Rydberg blockade on an 18-site patch of the square lattice, at detuning Δ = 2

18 atoms sit on a square grid of spacing 1 (dots are empty):
  .  1  2  3  .
  4  5  6  7  8
  9 10 11 12 13
 14 15 16 17 18
A radius of 1.6 blockades 49 pairs. No such pair may be doubly excited. In units of half the Rabi frequency, H = −Σ σˣᵢ − Δk on the allowed configurations, where k counts excited atoms and Δ = 2. Bound the lowest energy E₀.

Bounds, including those on Hψ/ψ, ⟨k⟩ and the cliques' levels, are rounded outwards (lower ones down, upper ones up). Widths come from the printed bounds.

Keeping the blockade only inside the cliques {1,4,5}, {2,3,6,7}, {8,13}, {9,10,14,15}, {11,12,16,17}, {18} enlarges the space, which can only lower the energy. Each clique is then a superatom whose drive grows as √size, with lowest level −(2 + √(4 + 4×4))/2 > −3.237, −(2 + √(4 + 4×3))/2 = −3, −(2 + √(4 + 4×2))/2 > −2.733 and −(2 + √(4 + 4×1))/2 > −2.415, so E₀ ≥ −3×3.237 − 3 − 2.733 − 2.415 = −17.859.

Off-diagonal elements are ≤ 0, so E₀ ≥ min Hψ/ψ for any ψ > 0 (Barta). The N(k) configurations with k excitations leave at most F(k) atoms free to be excited. Take ψ = 1ᵏ. Then Hψ/ψ (last column) is lowest for an excited set that leaves the most free:
k | N | such a set | its free atoms | F | −k − 2k − F ≥
0 | 1 | {} | {1…18} | 18 | −18
1 | 18 | {14} | {1…8,11,12,13,16,17,18} | 14 | −17
2 | 104 | {4,14} | {2,3,6,7,8,11,12,13,16,17,18} | 11 | −17
3 | 234 | {14,16,18} | {1…8} | 8 | −17
4 | 197 | {4,14,16,18} | {2,3,6,7,8} | 5 | −17
5 | 51 | {2,4,8,14,18} | {11,16} | 2 | −17
6 | 3 | {2,4,8,11,14,18} | {} | 0 | −18
So this ψ gives E₀ ≥ −18.00. From above, ψ = 2.1ᵏ weights the rows by N×4.41ᵏ ≈ 1, 79.4, 2023, 20,069, 74,511, 85,067, 22,067. The unrounded weights give ⟨k⟩ ≥ 4.514, so E₀ ≤ −(2 + 2/2.1)⟨k⟩ ≤ −13.32.

Now let ψ be any function of k. Barta gives E₀ ≥ −17.14 if every ratio r(k) = ψ(k+1)/ψ(k) has F(k)r(k) ≤ 17.14 − 2k − k/r(k−1). Rounding each down:
  r(0) = 17.14/18 → 0.952
  r(1) = (17.14 − 2 − 1/0.952)/14 → 1.006
  r(2) = (17.14 − 4 − 2/1.006)/11 → 1.013
  r(3) = (17.14 − 6 − 3/1.013)/8 → 1.022
  r(4) = (17.14 − 8 − 4/1.022)/5 → 1.045
  r(5) = (17.14 − 10 − 5/1.045)/2 → 1.177
and finally 17.14 − 12 − 6/1.177 ≈ 0.042 ≥ 0. This is a tridiagonal eigenproblem with squared off-diagonals (k+1)F(k) = 18, 28, 33, 32, 25, 12. Rayleigh's upper bound replaces F(k) by its mean (k+1)N(k+1)/N(k), giving 18, 2²×104/18 ≈ 23.1, 3²×234/104 ≈ 20.3, 4²×197/234 ≈ 13.5, 5²×51/197 ≈ 6.47, 6²×3/51 ≈ 2.12.

Or each excited atom brings its own factor:
atoms | neighbours | factor | true occupation ≈
14, 18 | 14: {9,10,15} | 1.55 | 0.83
1, 3 | 1: {2,4,5,6} | 0.77 | 0.01
4, 8 | 4: {1,5,9,10} | 1.55 | 0.82
2 | 2: {1,3,5,6,7} | 1.1 | 0.55
9, 13 | 9: {4,5,10,14,15} | 0.69 | 0.004
15, 17 | 15: {9,10,11,14,16} | 0.48 | 0.005
16 | 16: {10,11,12,15,17} | 1.2 | 0.59
5, 7 | 5: {1,2,4,6,9,10,11} | 0.48 | 0.004
6 | 6: {1,2,3,5,7,10,11,12} | 1.1 | 0.21
10, 12 | 10: {4,5,6,9,11,14,15,16} | 0.35 | 0.0002
11 | 11: {5,6,7,10,12,15,16,17} | 1.2 | 0.19
Of the 608 configurations, none is worse than the first of these three:
  {4,6,8,15,17} excited, none free: −10 − 2/1.55 − 1/1.1 − 2/0.48 ≥ −16.367
  {2,4,8,15,17} excited, none free: −10 − 1/1.1 − 2/1.55 − 2/0.48 ≥ −16.367
  none excited, all free: −2×0.77 − 2×1.1 − 4×1.55 − 4×0.48 − 2×0.69 − 2×0.35 − 2×1.2 ≥ −16.340
So E₀ ≥ −16.367, against −18.00 with one factor.

Barta's and Rayleigh's bounds, each optimized separately, with parameters counted after symmetry and widths relative to the 3.0432 that driving provably gains below −12:
  ψ(k), from the two tridiagonal eigenvalues (6 parameters): [−17.1319, −13.6056], 116%
  a factor per excited atom (11 parameters): [−16.3281, −15.0161], 43%
  × a function of k (16 parameters): [−15.6616, −15.0196], 21%
  × a factor per free atom (26 parameters, 0.2 s): [−15.1741, −15.0404], 4.4%
  × pair factors at distance 2 in the blockade graph (52 parameters, 0.3 s): [−15.1241, −15.0412], 2.7%
  eigenvector (all 608 configurations): [−15.0433, −15.0432]

Elsewhere ψ(k) gives [−3.77, −3.47] at Δ = −4, [−9.84, −7.75] at Δ = 0 and [−120.61, −120.10] at Δ = 20. For large Δ the ends approach −6Δ − 12/Δ and −6Δ − 2.12/Δ.